Two-electron density-matrix bounds for singlet IrF, (14e, 9o)

The bond length is set to 1.85 Å. H is the Coulomb Hamiltonian of 14 electrons in the 9 natural orbitals of a ¹B₂ CASSCF/def2-SVP (core potential on Ir) solution, with 6 inner orbitals (4 a₁, 1 b₁, 1 b₂) kept full. This finite model is defined by its integrals in double precision, and its lower bounds say nothing about the continuum.

Orbitals (C2v labels; main atomic weights):
1 (a₁): on Ir; Ir 5d 83%, Ir 6s 14%
2 (b₁), 3 (b₂): F 2pπ
4 (a₁): σ; F 2p 80%, Ir 5d 14%
5 (b₁): Ir 5dπ
6 (a₂): Ir 5dδ
7 (b₂): Ir 5dπ
8 (a₁): on Ir; Ir 5d 63%, Ir 6s 35%
9 (a₁): σ*; Ir 6s 35%, Ir 5d 30%, non-valence 21%

The determinant Φ with occupations |222220220⟩ lies at −202.6787 hartree. E is H's lowest singlet eigenvalue, in millihartree (mEh) from there, and −E will be called the correlation energy. How closely does each positivity condition bound E, and what does it forbid?

Energy bounds are rounded outwards (lower ones down, upper ones up). The gaps and percentages that follow come from the printed numbers.

⟨H⟩ is linear in the one- and two-electron density matrices (the moments), so its minimum under conditions that every state obeys is a lower bound, here certified in interval arithmetic. The minimizing moments are called the optimum. With annihilators a, occupations n = a†a and their total N, ⟨B†B⟩ ≥ 0 for any linear combination B of monomials aa (D), a†a† (Q) or a†a (G). For aaa (T1) or a†aa (T2), the three-electron terms cancel in ⟨B†B + BB†⟩ ≥ 0. The moments are spin-invariant, and obey the sum rules ⟨X(N − 14)⟩ = ⟨XS_z⟩ = 0 for X = 1 or a†a. So the 14 electrons form 28 singlet and 63 triplet pairs, and the 4 holes 3 and 3. The 498 distinct moments fill blocks of these sizes.
operators | A₁ | A₂ | B₁ | B₂
D, Q, spin 0 | 17 | 8 | 10 | 10
D, Q, spin 1 | 8 | 8 | 10 | 10
G, spin 0 | 25 | 16 | 20 | 20
G, spin 1 | 25 | 16 | 20 | 20
T1, spin 1/2 | 64 | 56 | 60 | 60
T1, spin 3/2 | 16 | 24 | 22 | 22
T2, spin 1/2 | 196 | 169 | 182 | 182
T2, spin 3/2 | 80 | 80 | 82 | 82

Full CI (130 ¹B₂ functions) gives a state Ψ with the leading weights |222222110⟩ 0.768, |222211220⟩ 0.211, |222022112⟩ 0.0099, |221122211⟩ 0.0036, |222011222⟩ 0.0028, |212121221⟩ 0.0012 and occupations 1.999, 1.998, 1.995, 1.968, 1.785, 1.784, 1.220, 1.217, 0.034. By symmetry Φ has no weight in it, so the correlation energy here includes a change of configuration. Ψ proves E ≤ −92.3125 and is numerically exact, so a lower bound's gap to that is its own slack.

In the ladder, Pauli caps each spin orbital at one electron. An eigenvalue is the least value of a condition's mean square over B with coefficients of norm 1, and the last column has those below −10⁻⁵ of the next two conditions, at each optimum.
conditions | E ≥ | gap | gap over −E | seconds | eigenvalues
D | −18260 | 18167.6875 | 19681% | 0.1 | Q −6.0, G −42
D+Pauli | −13304 | 13211.6875 | 14312% | 0.09 | Q −1.0, G −11
DQ | −171.6 | 79.2875 | 86% | 0.1 | G −0.22, T1 −0.085
DG | −163.1 | 70.7875 | 77% | 0.2 | Q −0.54, T1 −0.53
DQG | −96.25 | 3.9375 | 4.3% | 0.3 | T1 −0.0036, T2 −0.0094
DQG+T1 | −95.43 | 3.1175 | 3.4% | 0.5 | T2 −0.0093
DQG+T2 | −92.4635 | 0.1510 | 0.16% | 3.7 | –
DQG+T1+T2 | −92.4635 | 0.1510 | 0.16% | 4.1 | –

D alone lets orbital 4 [σ] hold 5.30 electrons, and Pauli closes 27% of the D gap.

The D+Pauli optimum violates Q, for example on orbitals 2 [F 2pπ] and 6 [Ir 5dδ]. For B = a†₂↑a†₆↑, B†B = (1−n₂↑)(1−n₆↑) = 1 − n₂↑ − n₆↑ + n₂↑n₆↑ has the rounded mean 0.000 in Ψ, but −0.969 in that optimum. In all, Q closes 99.4% of the D+Pauli gap. Imposing this inequality alone gains next to nothing. All of Q on these 2 orbitals gives E ≥ −13226, or 0.6% of the gain from Q.

The DQ optimum violates G, for example on orbitals 5 [Ir 5dπ], 6 [Ir 5dδ], 7 [Ir 5dπ] and 9 [σ*]. Take B₁ = a†₆↑a₅↓ and B₂ = a†₇↑a₉↓.
rounded mean of | Ψ | DQ
B₁†B₁ = n₅↓(1−n₆↑) = n₅↓ − n₅↓n₆↑ | 0.001 | 0.113
B₂†B₂ = (1−n₇↑)n₉↓ = n₉↓ − n₇↑n₉↓ | 0.005 | 0.011
B₁†B₂ = a†₅↓a₆↑a†₇↑a₉↓ = a†₅↓a†₇↑a₉↓a₆↑ | 0.000 | 0.135
In the last column the cross term's size exceeds the Cauchy–Schwarz limit √(0.113×0.011) = 0.035. For B = B₁ − B₂, ⟨B†B⟩ = 0.113 + 0.011 − 2×0.135 = −0.146, against 0.006 in Ψ. In all, G closes 95% of the DQ gap. Imposing this 2×2 block alone gives E ≥ −169.5, or 2.8% of the gain from G. All of G on these 4 orbitals gives E ≥ −168.1, or 4.6% of that gain.

The DG optimum violates Q, for example on orbitals 5, 7 [Ir 5dπ]. Take B₁ = a†₅↑a†₅↓ and B₂ = a†₇↑a†₇↓.
rounded mean of | Ψ | DG
B₁†B₁ = (1−n₅↑)(1−n₅↓) = 1 − n₅↑ − n₅↓ + n₅↑n₅↓ | 0.001 | −0.016
B₂†B₂ = (1−n₇↑)(1−n₇↓) = 1 − n₇↑ − n₇↓ + n₇↑n₇↓ | 0.000 | −0.030
B₁†B₂ = a₅↓a₅↑a†₇↑a†₇↓ = a†₇↑a†₇↓a₅↓a₅↑ | 0.000 | −0.159
The last column's −0.030 for B₂ is already impossible, and the cross term makes it worse. For B = B₁ + B₂, ⟨B†B⟩ = −0.016 − 0.030 − 2×0.159 = −0.364, against 0.001 in Ψ. In all, Q closes 94% of the DG gap. Imposing this 2×2 block alone gives E ≥ −160.7, or 3.6% of the gain from Q. All of Q on these 2 orbitals gives E ≥ −160.7, or 3.6% of that gain.

The DQG optimum violates T1, for example on orbitals 4 [σ], 5 [Ir 5dπ] and 9 [σ*]. Take B₁ = a₉↑a₅↑a₄↓ and B₂ = a₉↑a₅↓a₄↑ (braces are anticommutators).
rounded mean of | Ψ | DQG
{B₁†, B₁} = n₄↓n₅↑n₉↑ + (1−n₄↓)(1−n₅↑)(1−n₉↑) = 1 − n₄↓ − n₅↑ − n₉↑ + n₄↓n₅↑ + n₄↓n₉↑ + n₅↑n₉↑ | 0.0031 | 0.0009
{B₂†, B₂} = n₄↑n₅↓n₉↑ + (1−n₄↑)(1−n₅↓)(1−n₉↑) | 0.0007 | −0.0004
{B₁†, B₂} = [n₉↑ + (1−n₉↑)]a†₄↓a†₅↑a₅↓a₄↑ = a†₄↓a†₅↑a₅↓a₄↑ | 0.0000 | 0.0024
The last column's −0.0004 for B₂ is already impossible, and the cross term makes it worse. For B = B₁ − B₂, ⟨B†B + BB†⟩ = 0.0009 − 0.0004 − 2×0.0024 = −0.0043, against 0.0038 in Ψ. In all, T1 closes 21% of the DQG gap. Imposing this 2×2 block alone gives E ≥ −96.21, or 4.9% of the gain from T1. All of T1 on these 3 orbitals gives E ≥ −96.17, or 9.8% of that gain.

The DQG optimum violates T2, for example on orbitals 4 [σ], 6 [Ir 5dδ] and 9 [σ*]. For B = a†₆↓a₉↑a₄↑, {B†, B} = n₄↑(1−n₆↓)n₉↑ + (1−n₄↑)n₆↓(1−n₉↑) = n₆↓ − n₄↑n₆↓ + n₄↑n₉↑ − n₆↓n₉↑ has the rounded mean 0.000 in Ψ, but −0.002 in that optimum. In all, T2 closes 96% of the DQG gap. Imposing this inequality alone gives E ≥ −96.20, or 1.3% of the gain from T2. All of T2 on these 3 orbitals gives E ≥ −96.10, or 4.0% of that gain.

The DQG+T1 optimum violates T2, for example on orbitals 3 [F 2pπ], 4 [σ], 7 [Ir 5dπ], 8 [on Ir] and 9 [σ*]. Take B₁ = a†₈↓a₄↓a₃↑ and B₂ = a†₈↓a₉↓a₇↑.
rounded mean of | Ψ | DQG+T1
{B₁†, B₁} = n₃↑n₄↓(1−n₈↓) + (1−n₃↑)(1−n₄↓)n₈↓ = n₈↓ + n₃↑n₄↓ − n₃↑n₈↓ − n₄↓n₈↓ | 0.3847 | 0.3799
{B₂†, B₂} = n₇↑(1−n₈↓)n₉↓ + (1−n₇↑)n₈↓(1−n₉↓) | 0.0019 | 0.0003
{B₁†, B₂} = [(1−n₈↓) + n₈↓]a†₃↑a†₄↓a₉↓a₇↑ = a†₃↑a†₄↓a₉↓a₇↑ | 0.0197 | 0.0223
In the last column the cross term's size exceeds the Cauchy–Schwarz limit √(0.3799×0.0003) = 0.0107. For B = B₁ − 12B₂, ⟨B†B + BB†⟩ = 0.3799 + 144×0.0003 − 24×0.0223 = −0.1121, against 0.1855 in Ψ. In all, T2 closes 95% of the DQG+T1 gap. Imposing this 2×2 block alone gains next to nothing. All of T2 on these 5 orbitals gives E ≥ −95.04, or 13% of the gain from T2.

The optima's moments, here and above, are uncertified. In this selection, n with no arrow counts both spins, and S is an orbital's spin.
rounded mean of | Ψ | DQG+T1+T2 | DQG+T1 | DQG | DQ
n₁ | 1.999 | 1.999 | 1.993 | 1.992 | 1.980
n₂ | 1.998 | 1.998 | 1.998 | 1.998 | 1.871
n₃ | 1.995 | 1.995 | 1.993 | 1.994 | 1.880
n₄ | 1.968 | 1.967 | 1.965 | 1.963 | 1.890
n₅ | 1.785 | 1.784 | 1.774 | 1.773 | 1.503
n₆ | 1.784 | 1.783 | 1.765 | 1.762 | 1.583
n₇ | 1.220 | 1.221 | 1.233 | 1.234 | 1.441
n₈ | 1.217 | 1.218 | 1.240 | 1.243 | 1.698
n₉ | 0.034 | 0.034 | 0.040 | 0.041 | 0.153
a†₉↑a†₉↓a₄↓a₄↑ | −0.112 | −0.112 | −0.115 | −0.116 | −0.226
a†₉↑a†₉↓a₃↓a₃↑ | −0.011 | −0.012 | −0.015 | −0.015 | −0.012
a†₉↑a†₉↓a₅↓a₅↑ | −0.011 | −0.011 | −0.025 | −0.038 | −0.030
S₇·S₈ | −0.584 | −0.583 | −0.566 | −0.564 | −0.202
S₅·S₆ | −0.160 | −0.161 | −0.162 | −0.162 | −0.142

So −92.4635 ≤ E ≤ −92.3125.